Casimir bounds for spins 1 on a dodecagonal bipyramid

All 14 sites have spin s = 1. H = Σ J Sᵢ·Sⱼ over 36 bonds:
J = 1 on the path 1–2–…–13, 1–12, 1–13, 1–14, 2–13, 2–14, 3–13, 3–14, 4–13, 4–14, 5–13, 5–14, 6–13, 6–14, 7–13, 7–14, 8–13, 8–14, 9–13, 9–14, 10–13, 10–14, 11–13, 11–14, 12–14
Bound E₀, the lowest of its 4,782,969 energies, by splitting H into solvable pieces.

Bounds are rounded outwards (lower ones down, upper ones up). Gaps, the slack and its shares come from the printed numbers.

If H is a sum of pieces, E₀ is at least the sum of their lowest eigenvalues. S(A) sums the spins on the sites A, so S(A)² = Σ s(s+1) + 2Σ Sᵢ·Sⱼ. Two such spins of sizes a and b, coupled to c (written a ⊗ b → c), have S(A)·S(B) = [c(c+1) − a(a+1) − b(b+1)]/2. Images are under the 48 symmetries generated by (2 12)(3 11)(4 10)(5 9)(6 8), (13 14) and (1 2 3 4 5 6 7 8 9 10 11 12).

Minimizing each bond, E₀ ≥ −36×1×(1 + 1) = −72. That would need S₁₃·S(1…12) = −12×2 = −24, below its minimum −13.

A star is a site with some of its neighbours. A linear program shares the couplings among stars:
  0.5 S₁₃·S(1…12) ≥ −0.5×1×(12 + 1) = −6.5; likewise S₁₄·S(1…12)
  0.5 S₁·S(2,12,13,14) ≥ −0.5×1×(4 + 1) = −2.5 [12 images]
Pairs in several pieces get their full J: 2×0.5 = 1 on 1–2, 1–13 (and pairs equivalent by symmetry). So E₀ ≥ −2×6.5 − 12×2.5 = −43. No weights do better: ⟨Sᵢ·Sⱼ⟩ = −17/12 on 1–2; −13/12 on 1–13 (and images) obeys all such inequalities at this energy. But it makes S(1,2,13)² = 6 + 2×(−17/12 − 2×13/12) = −7/6, below its minimum 0.

Adding triangles:
  0.25 S(1,2,13)² ≥ 0 [24 images]
Pairs in several pieces get their full J: 2×0.5 = 1 on 1–2, 1–13 (and pairs equivalent by symmetry). Subtract the squares' s(s+1) terms, 18×2 = 36. So E₀ ≥ −36. Bicliques such as S(13,14)·S(1…12) gain nothing.

S(A)², S(B)² and S(A)·S(B) commute, so mixed pieces are solvable too, bonded or not:
  0.34 S(13,14)·S(1…12) − 0.78 S(13,14)² + 0.048 S(1…12)² is least at 2 ⊗ 7 → 5: 0.34×(−16) − 0.78×6 + 0.048×56 = −7.432
  −0.012 S₁·S(3,6,7,11,13) + 0.002 S(3,6,7,11,13)² is least at 1 ⊗ 3 → 4: −0.012×3 + 0.002×12 = −0.012 [48 images]
  −0.032 S(1,2)·S(3,4,5,6) + 0.016 S(1,2)² + 0.008 S(3,4,5,6)² is least at 2 ⊗ 4 → 6: −0.032×8 + 0.016×6 + 0.008×20 = 0 [24 images]
  −0.004 S(1,7)·S(3,4,5,13) + 0.002 S(3,4,5,13)² is least at 2 ⊗ 2 → 4: −0.004×4 + 0.002×6 = −0.004 [24 images]
  0.388 S₁·S(2,12,13,14) + 0.065 S(2,12,13,14)² is least at 1 ⊗ 2 → 1: 0.388×(−3) + 0.065×6 = −0.774 [12 images]
  −0.058 S₁·S₃ ≥ −0.058×1×1 = −0.058 [12 images]
Pairs in several pieces get their full J: 2×0.388 + 0.096 + 2×0.032 + 6×0.016 + 8×0.004 − 2×0.032 = 1 on 1–2; 0.13 + 0.096 + 4×0.016 + 2×0.004 − 4×0.004 − 8×0.012 − 4×0.032 − 0.058 = 0 on 1–3; 0.096 + 2×0.016 + 4×0.004 − 4×0.004 − 4×0.032 = 0 on 1–4; 0.096 + 12×0.004 − 4×0.004 − 4×0.032 = 0 on 1–5; 0.096 + 4×0.004 − 4×0.012 − 2×0.032 = 0 on 1–6; 0.096 − 8×0.012 = 0 on 1–7; 0.388 + 0.34 + 2×0.13 + 11×0.004 − 2×0.004 − 2×0.012 = 1 on 1–13; 12×0.13 − 1.56 = 0 on 13–14 (and pairs equivalent by symmetry). Subtract the squares' s(s+1) terms, 4.344×2 = 8.688. So E₀ ≥ −7.432 − 48×0.012 − 24×0.004 − 12×0.774 − 12×0.058 − 8.688 = −26.776.

Any state's mean energy bounds E₀ from above. A collinear state with 2, 4, 6, 8, 10, 12 down frustrates 1–13, 1–14, 3–13, 3–14, 5–13, 5–14, 7–13, 7–14, 9–13, 9–14, 11–13, 11–14 and gives −24×1 + 12×1 = −12. In a coupled state Sᵢ acts as gᵢS(A) (projection theorem), with g = 1 at first. Joining A to B adds the energy K times the product S(A)·S(B), where K = Σ J gᵢgⱼ over the bonds between them:
  Align S(1,3,5,7,9,11) to 6: g = 1/6.
  Align S(2,4,6,8,10,12) to 6: g = 1/6.
  Align S(13,14) to 2: g = 1/2.
  S(1,3,5,7,9,11) with S(2,4,6,8,10,12), 6 ⊗ 6 → 5: product (30 − 42 − 42)/2 = −27, K = 12×1×(1/6)×(1/6) = 1/3, energy −9; g scales by 1/2 and 1/2.
  S(1…12) with S(13,14), 5 ⊗ 2 → 3: product (12 − 30 − 6)/2 = −12, K = 24×1×(1/12)×(1/2) = 1, energy −12.
So E₀ ≤ −9 − 12 = −21, with S = 3.

method | certified E₀ | relative gap to −22.672
36 bonds | ≥ −72.000 | 218%
+ 8298 stars | ≥ −43.000 | 90%
+ 24 triangles | ≥ −36.000 | 59%
+ 4119 bicliques | ≥ −36.000 | 59%
121 pieces as above | ≥ −26.776 | 18%
best mixed pieces found on pairs, ≤ 6 connected sites, stars or bicliques (0.3 s) | ≥ −26.747 | 18%
SDP, ⟨O†O⟩ ≥ 0 for O linear in the spins (8 moments, <0.1 s) | ≥ −36.001 | 59%
SDP, O quadratic (186 moments, 0.2 s) | ≥ −23.451 | 3.4%
collinear | ≤ −12.000 | 47%
coupled | ≤ −21.000 | 7.4%
matrix-product state (80 multiplets kept, S = 3, 4 s) | ≤ −22.672 | 0

Uncertified ⟨Sᵢ·Sⱼ⟩, averaged over images, in the matrix-product state (coupled state in brackets): −0.889 (−0.750) on 1–2, −0.500 (−0.500) on 1–13. The last split's slack, −22.672 + 26.776 = 4.104, divides among its pieces by how far their means in that state (from unrounded correlations) exceed their minima:
piece | mean | minimum | share with images
0.388 S₁·S(2,12,13,14) + 0.065 S(2,12,13,14)² | −0.575 | −0.774 | 58%
−0.032 S(1,2)·S(3,4,5,6) + 0.016 S(1,2)² + 0.008 S(3,4,5,6)² | 0.044 | 0 | 26%
−0.012 S₁·S(3,6,7,11,13) + 0.002 S(3,6,7,11,13)² | −0.005 | −0.012 | 8%
−0.004 S(1,7)·S(3,4,5,13) + 0.002 S(3,4,5,13)² | 0.001 | −0.004 | 3%
0.34 S(13,14)·S(1…12) − 0.78 S(13,14)² + 0.048 S(1…12)² | −7.32 | −7.432 | 3%
−0.058 S₁·S₃ | −0.051 | −0.058 | 2%